The best shape of cluster for the site-dependent Hubbard model on the stacked honeycomb lattice at n = 1

Spin-½ electrons move on an infinite three-dimensional lattice with sites A, B, C and D in each cell. Each cell's bonds, with the far end's cell offset in brackets, are of two types:
  α: A–B, C–D, B–A(1,0,0), D–C(1,0,0), B–A(1,−1,0), D–C(1,−1,0), with t = 1
  β (between layers): A–C, B–D, C–A(0,0,1), D–B(0,0,1), with t = 0.25
Each site has five bonds.

  H = −Σ_bonds t T_ij + Σ_sites (U/2) q_i²,

with T_ij = Σ_σ (c†_iσ c_jσ + h.c.) and q_i = n_i − 1. Here U = 0 on A and D; U = 8 on B and C. There is n = 1 electron per site, and e is the ground-state energy per site.

Which of these clusters of six sites gives the highest lower bound on e? Sites are named by position, so B100 is site B of cell (1,0,0).
  (a) A000 B000 D000 B001 D001 B002
  (b) A010 B010 C010 A011 C011 A100
  (c) A000 B000 D000 B001 B010 A100
  (d) A011 B011 C100 A101 C101 A111
  (e) B010 C010 D010 B011 C100 C110
  (f) A010 B010 D010 D020 A100 C110
  (g) A010 B010 C010 D010 A100 A110
  (h) A010 B010 C010 D010 C100 C110
  (i) A010 B010 C010 D010 A100 C100

Bounds are rounded outwards (lower ones down, upper ones up), and a tiny safety margin can shift even round values. Gaps come from the printed numbers.

Averaging a ground state over the lattice's symmetries keeps its energy and gives equivalent terms equal means. The equivalent sites are A ~ D and B ~ C. So if a cluster operator h has the same total coefficient, for each type of term, as one cell of H, then 4e = ⟨h⟩, which is at least the lowest level λ of h over all sectors of particle number and Sᶻ. Particle–hole symmetry makes a chemical potential unnecessary. A cluster's means refer to the lowest state of h, or to a mixture if there are several. A cell has six α bonds and four β bonds, so with the sites numbered as listed, equal weights are:
cluster | bonds | shape | weight of a bond (α, β) | of a site (A, B)
(a) | α 12, β 23 34 45 56 | path | 6, 1 | 2/3, 2/3
(b) | α 12 26, β 13 34 45 | path | 3, 4/3 | 2/3, 2/3
(c) | α 12 26 56, β 23 34 | tree | 2, 2 | 2/3, 2/3
(d) | α 12 24 26, β 34 45 | tree | 2, 2 | 2/3, 2/3
(e) | α 23 35 36, β 13 34 | star | 2, 2 | 2, 2/5
(f) | α 12 25 36 46, β 23 | tree | 3/2, 4 | 1/2, 1
(g) | α 12 25 26 34, β 13 24 | 4-ring, two dangling sites | 3/2, 2 | 1/2, 1
(h) | α 12 34 45 46, β 13 24 | 4-ring, two dangling sites | 3/2, 2 | 1, 1/2
(i) | α 12 25 34 46, β 13 24 56 | two 4-rings | 3/2, 4/3 | 2/3, 2/3

Upper bounds come from trial states. Uncorrelated sites, filled at random so as to minimize just the on-site terms, have energy 0. A Hartree–Fock state (local spins up to 0.34, hardly any net spin) gives e ≤ −0.6886. Separate rods holding 7/10 of the bonds, in matrix-product states of bond dimension 120, give e ≤ −0.7051. A gap is the distance from a lower bound to −0.7051, relative to the energy 0.7051 gained over the uncorrelated sites.

N lists the particle numbers in one optimal mixture, with uncertified probabilities.
cluster | equal weights | optimized weights | gap | N | seconds
(a) | −2.7481 | −2.2016 | 212% | 2 (0.01), 3 (0.28), 4 (0.05), 5 (0.21), 6 (0.03), 7 (0.21), 8 (0.05), 9 (0.15), 10 (0.01) | 0.4
(b) | −1.8991 | −1.6152 | 129% | 6 (0.998), others (0.002) | 0.5
(c) | −1.7816 | −1.3980 | 98% | 5 (0.109), 6 (0.777), 7 (0.113), others (0.001) | 0.5
(d) | −1.5227 | −1.2793 | 81% | 5 (0.49), 6 (0.02), 7 (0.49) | 0.2
(e) | −1.4686 | −1.3330 | 89% | 5 (0.11), 6 (0.78), 7 (0.11) | 0.2
(f) | −1.4247 | −1.3980 | 98% | 4 (0.050), 5 (0.449), 7 (0.449), 8 (0.050), others (0.002) | 0.3
(g) | −1.3223 | −1.0616 | 51% | 3 (0.014), 4 (0.210), 5 (0.256), 6 (0.037), 7 (0.256), 8 (0.210), 9 (0.014), others (0.003) | 0.5
(h) | −1.5212 | −1.3422 | 90% | 6 | 0.3
(i) | −1.5392 | −1.3980 | 98% | 4 (0.031), 5 (0.142), 6 (0.654), 7 (0.142), 8 (0.030), others (0.001) | 0.5

Cluster (g) is best either way. More bonds do not settle it: (i) has 7, against 6 in (g). Reweighting helps (a) most, by 0.5465.

The weights of (a) round to
  h = −6 T_12 − T_23 + 8 q_2².
With 0, 1, 2, … electrons the lowest levels are about 8.00, −3.28, −8.806, −8.806, −8.806, −8.806, −8.806, −8.806, −8.806, −8.806, −8.806, −3.28, 8.00. The proved minimum gives e ≥ −8.8063/4 ≥ −2.2016.

The weights of (d) round to
  h = −3.64(T_12 + T_26)/2 − 2.36 T_24 − (T_34 + T_45)/2 + 7.28 q_2² + 0.72(q_3² + q_5²)/2.
The levels are about 8.00, −0.69, −3.61, −4.32, −4.95, −5.117, −5.117, −5.117, −4.95, −4.32, −3.61, −0.69, 8.00. The proved minimum gives e ≥ −5.1171/4 ≥ −1.2793.

For (g), h is the sum over rows of the coefficient times the average of the operators.
operators | equal share | mean at equal shares (uncertified) | optimized coefficient, rounded
T_ij on α bonds, total −6:
  T_12 | 1/4 | 1.02 | −2
  T_25, T_26 | 1/2 | 1.10 | −4
  T_34 | 1/4 | 1.60 | 0
T_ij on β bonds, total −1:
  T_13 | 1/2 | 0.33 | 0
  T_24 | 1/2 | 0.14 | −1
q_i² on B and C, total 8:
  q_2² | 1/2 | 0.32 | 8
  q_3² | 1/2 | 0.23 | 0
The levels are about 8.00, −1.39, −4.246, −4.246, −4.246, −4.246, −4.246, −4.246, −4.246, −4.246, −4.246, −1.39, 8.00. The proved minimum gives e ≥ −4.2463/4 ≥ −1.0616. Equal weights let ⟨T_34⟩ exceed ⟨T_12⟩ by 0.58, and the optimum brings both to about 0.97. Site 3 ends up unused.

The gap 0.3565 of (g) splits among the terms of H by the difference of their uncertified means:
term | coefficient per site | mean in the bound | in the best trial state | part of the gap
T_ij on α bonds | −1.5 | 0.97014 | 0.71738 | 0.3791
T_ij on β bonds | −0.25 | 0.48507 | 0.04901 | 0.1090
q_i² on B and C | 2 | 0.25746 | 0.19161 | −0.1317
These approximate parts add up to 0.3564.

Two shapes can share H, each adding its own λ. Pairing (g) with (a), (b), (c), (d), (e), (f), (h) or (i) gains nothing at this precision.

Result: −1.0616 ≤ e ≤ −0.7051, a gap of 51%. The lower bound comes from cluster (g), as worked above. The best mean-field energy found, −0.6886, is too high by 0.0165 to 0.3730.

With U tripled, the optimized bounds become (a) −1.2721, (b) −0.8576, (c) −0.7081, (d) −0.6555, (e) −0.8693, (f) −0.7081, (g) −0.5001, (h) −0.8299 and (i) −0.7081, so the lead is unchanged.